Density-matrix bounds for ClBeF as F–Be–Cl bends, (8e, 8o)

The model geometry is linear, with these bond lengths in Å: Be–F 1.39; Be–Cl 1.81. From there the angle F–Be–Cl is set to θ = 90°, 105°, 120°, 135°, 150°, 165° and 180°. At each point H is the Coulomb Hamiltonian of 8 electrons in the 8 natural orbitals of a ¹A′ CASSCF/cc-pVDZ solution, with 11 inner orbitals (9 a′, 2 a″) kept full. This finite model is defined by its integrals in double precision, and its lower bounds say nothing about the continuum.

Orbitals at 165° (Cs labels; main atomic weights; outer means beyond the valence shells):
1 (a′): σ(Be–Cl); Cl 3p 70%, Cl 3s 13%
2 (a′): F 2p
3 (a″): F 2pπ
4 (a′): F 2p
5 (a′), 6 (a″), 7 (a′): partly outer F p
8 (a′): σ*(Be–Cl); Be 2p 39%, Be 2s 24%, non-valence 26%

E(θ) is H's lowest singlet eigenvalue, in millihartree (mEh) from −573.741 hartree. The correlation energy will mean its depth below the restricted Hartree–Fock solution of H that is reached from Φ, the closed-shell determinant of these orbitals with most weight in that state. How do the lower bounds hold up along this path, and do MP2 or coupled cluster fall below them?

Energy bounds are rounded outwards (lower ones down, upper ones up), and MP2, CCSD and CCSD(T) energies towards E. The bounds' gaps, and the percentages that follow, come from the printed numbers.

⟨H⟩ is linear in the one- and two-electron density matrices (the moments), so its minimum under conditions that every state obeys is a lower bound, here certified in interval arithmetic. The minimizing moments are called the optimum. With annihilators a, occupations n = a†a and their total N, ⟨B†B⟩ ≥ 0 for any linear combination B of monomials aa (D), a†a† (Q) or a†a (G). For aaa (T1) or a†aa (T2), the three-electron terms cancel in ⟨B†B + BB†⟩ ≥ 0. The moments are spin-invariant, and obey the sum rules ⟨X(N − 8)⟩ = ⟨XS_z⟩ = 0 for X = 1 or a†a.

Full CI gives the trial state Ψ (¹A′), which is numerically exact, so the gaps below are the lower bounds' own slack.
θ | natural occupations | weight of Φ | correlation energy | E ≤
90° | 1.98 1.98 1.98 1.98 0.02 0.02 0.02 0.01 | 0.96 | 109 | 1.388
105° | 1.99 1.98 1.98 1.98 0.02 0.02 0.02 0.01 | 0.96 | 108 | −46.380
120° | 1.99 1.98 1.98 1.98 0.02 0.02 0.02 0.01 | 0.96 | 108 | −74.182
135° | 1.99 1.98 1.98 1.98 0.02 0.02 0.02 0.01 | 0.97 | 107 | −90.577
150° | 1.99 1.98 1.98 1.98 0.02 0.02 0.02 0.01 | 0.97 | 107 | −101.116
165° | 1.99 1.98 1.98 1.98 0.02 0.02 0.02 0.01 | 0.97 | 107 | −106.778
180° | 1.99 1.98 1.98 1.98 0.02 0.02 0.02 0.01 | 0.97 | 107 | −108.543

Lower bounds, with each gap as a share of the correlation energy:
θ | DQ | DQG | DQG+T1 | DQG+T1+T2
90° | −508 (467%) | −0.67 (1.9%) | −0.009 (1.3%) | 1.161 (0.21%)
105° | −552 (468%) | −48.350 (1.8%) | −47.740 (1.3%) | −46.606 (0.21%)
120° | −579 (467%) | −76.125 (1.8%) | −75.532 (1.3%) | −74.409 (0.21%)
135° | −595 (471%) | −92.59 (1.9%) | −91.951 (1.3%) | −90.806 (0.21%)
150° | −605 (471%) | −103.108 (1.9%) | −102.490 (1.3%) | −101.345 (0.21%)
165° | −611 (471%) | −108.769 (1.9%) | −108.156 (1.3%) | −107.007 (0.21%)
180° | −613 (471%) | −110.538 (1.9%) | −109.926 (1.3%) | −108.772 (0.21%)
mean seconds | 0.2 | 0.3 | 0.6 | 4.8

Next is the DQG optimum, uncertified. An eigenvalue is the least value of a condition's mean square over B with coefficients of norm 1 (– if above −10⁻⁵).
θ | DQG gap | largest difference from Ψ's occupations | T1 eigenvalue | T2 eigenvalue | gap closed by T1
90° | 2.058 | 0.0012 | −0.0012 | −0.0019 | 32%
105° | 1.970 | 0.0011 | −0.0012 | −0.0018 | 31%
120° | 1.943 | 0.0011 | −0.0013 | −0.0018 | 31%
135° | 2.013 | 0.0012 | −0.0014 | −0.0019 | 32%
150° | 1.992 | 0.0011 | −0.0012 | −0.0018 | 31%
165° | 1.991 | 0.0011 | −0.0012 | −0.0017 | 31%
180° | 1.995 | 0.0011 | −0.0012 | −0.0017 | 31%

At 90°, where the DQG gap is largest in mEh, Ψ has the leading weights |22220000⟩ 0.963, |22111100⟩ 0.0061, |22202000⟩ 0.0044 (digits are occupations of that point's natural orbitals, in order). The DQG optimum violates T1, for example on orbitals 1 [σ(Be–F, Be–Cl)], 2 [nonbonding], 5 [partly outer F p] and 7, 8 [partly outer]. Take B₁ = a₇↑a₅↑a₁↑, B₂ = a₈↑a₇↑a₁↑ and B₃ = a₈↑a₇↑a₂↑ (braces are anticommutators).
rounded mean of | Ψ | DQG
{B₁†, B₁} = n₁↑n₅↑n₇↑ + (1−n₁↑)(1−n₅↑)(1−n₇↑) = 1 − n₁↑ − n₅↑ − n₇↑ + n₁↑n₅↑ + n₁↑n₇↑ + n₅↑n₇↑ | 0.00394 | 0.00355
{B₂†, B₂} = n₁↑n₇↑n₈↑ + (1−n₁↑)(1−n₇↑)(1−n₈↑) | 0.00055 | 0.00053
{B₃†, B₃} = n₂↑n₇↑n₈↑ + (1−n₂↑)(1−n₇↑)(1−n₈↑) | 0.00053 | 0.00043
{B₁†, B₂} = −[n₁↑n₇↑ − (1−n₁↑)(1−n₇↑)]a†₅↑a₈↑ = (1 − n₁↑ − n₇↑)a†₅↑a₈↑ | 0.00117 | 0.00137
{B₁†, B₃} = −[n₇↑ + (1−n₇↑)]a†₁↑a†₅↑a₈↑a₂↑ = −a†₁↑a†₅↑a₈↑a₂↑ | 0.00110 | 0.00108
{B₂†, B₃} = [n₇↑n₈↑ − (1−n₇↑)(1−n₈↑)]a†₁↑a₂↑ = −(1 − n₇↑ − n₈↑)a†₁↑a₂↑ | 0.00017 | −0.00019
For B = B₁ − 2B₂ − 2B₃, the last column gives ⟨B†B + BB†⟩ = 0.00355 + 4×0.00053 + 4×0.00043 − 4×0.00137 − 4×0.00108 − 8×0.00019 = −0.00393, against 0.00054 in Ψ. Alone, this 3×3 block gives E ≥ −0.64, closing 1.5% of the gap.

That optimum also violates T2, for example on orbitals 3 [F 2pπ] and 5, 6 [partly outer F p]. For B = a†₅↓a₆↑a₃↑, {B†, B} = n₃↑(1−n₅↓)n₆↑ + (1−n₃↑)n₅↓(1−n₆↑) = n₅↓ − n₃↑n₅↓ + n₃↑n₆↑ − n₅↓n₆↑ has the mean 0.00033 in Ψ, but −0.00015 in that optimum. Alone, this inequality gains next to nothing.

At 165°, Ψ has the leading weights |22220000⟩ 0.967, |22111100⟩ 0.0053, |21120110⟩ 0.0052. The DQG optimum violates T1, for example on orbitals 1 [σ(Be–Cl)], 5 [partly outer F p] and 8 [σ*(Be–Cl)]. For B = a₈↑a₅↑a₁↓, {B†, B} = n₁↓n₅↑n₈↑ + (1−n₁↓)(1−n₅↑)(1−n₈↑) = 1 − n₁↓ − n₅↑ − n₈↑ + n₁↓n₅↑ + n₁↓n₈↑ + n₅↑n₈↑ has the rounded mean 0.0000 in Ψ, but −0.0006 in that optimum. Alone, this inequality gives E ≥ −108.735, closing 1.7% of the gap.

That optimum also violates T2, for example on orbitals 1 [σ(Be–Cl)], 3 [F 2pπ] and 8 [σ*(Be–Cl)]. For B = a†₃↓a₈↓a₁↑, {B†, B} = n₁↑(1−n₃↓)n₈↓ + (1−n₁↑)n₃↓(1−n₈↓) = n₃↓ − n₁↑n₃↓ + n₁↑n₈↓ − n₃↓n₈↓ has the mean 0.0002 in Ψ, but −0.0004 in that optimum. Alone, this inequality gives E ≥ −108.766, closing 0.2% of the gap.

At 180°, Ψ has the leading weights |22220000⟩ 0.967, |22110110⟩ 0.0060, |21121100⟩ 0.0055. The DQG optimum violates T1, for example on orbitals 1 [σ(Be–Cl)], 5 [partly outer F p] and 8 [σ*(Be–Cl)]. For B = a₈↑a₅↑a₁↓, {B†, B} = n₁↓n₅↑n₈↑ + (1−n₁↓)(1−n₅↑)(1−n₈↑) = 1 − n₁↓ − n₅↑ − n₈↑ + n₁↓n₅↑ + n₁↓n₈↑ + n₅↑n₈↑ has the rounded mean 0.0000 in Ψ, but −0.0007 in that optimum. Alone, this inequality, the better of two tried, gives E ≥ −110.488, closing 2.5% of the gap.

MP2, CCSD (iterated from the CISD amplitudes) and CCSD(T) are floating-point values for the same H, on the restricted Hartree–Fock solution that Φ relaxes to.
θ | HOMO–LUMO gap (hartree) | MP2 | CCSD | CCSD(T)
90° | 0.92 | 5.3 | 2.22 | 1.73
105° | 0.98 | −42.3 | −45.57 | −46.04
120° | 1.02 | −70.1 | −73.37 | −73.84
135° | 1.15 | −86.8 | −89.77 | −90.23
150° | 1.19 | −97.4 | −100.31 | −100.77
165° | 1.23 | −103.1 | −105.97 | −106.43
180° | 1.25 | −104.9 | −107.73 | −108.20
All the values shown lie above the upper bounds, and so above E.

One point's lower bound and another's upper bound enclose E(90°) − E(180°), which the trial energies put at 109.931.
conditions | at least | at most | width over that
DQG | −0.67 − (−108.543) = 107.873 | 1.388 − (−110.538) = 111.926 | 3.7%
DQG+T1 | −0.009 − (−108.543) = 108.534 | 1.388 − (−109.926) = 111.314 | 2.5%
DQG+T1+T2 | 1.161 − (−108.543) = 109.704 | 1.388 − (−108.772) = 110.16 | 0.41%
DQG+T1 proves that 180° is the lowest of these points in this orbital space, whereas DQG cannot rule out 165°.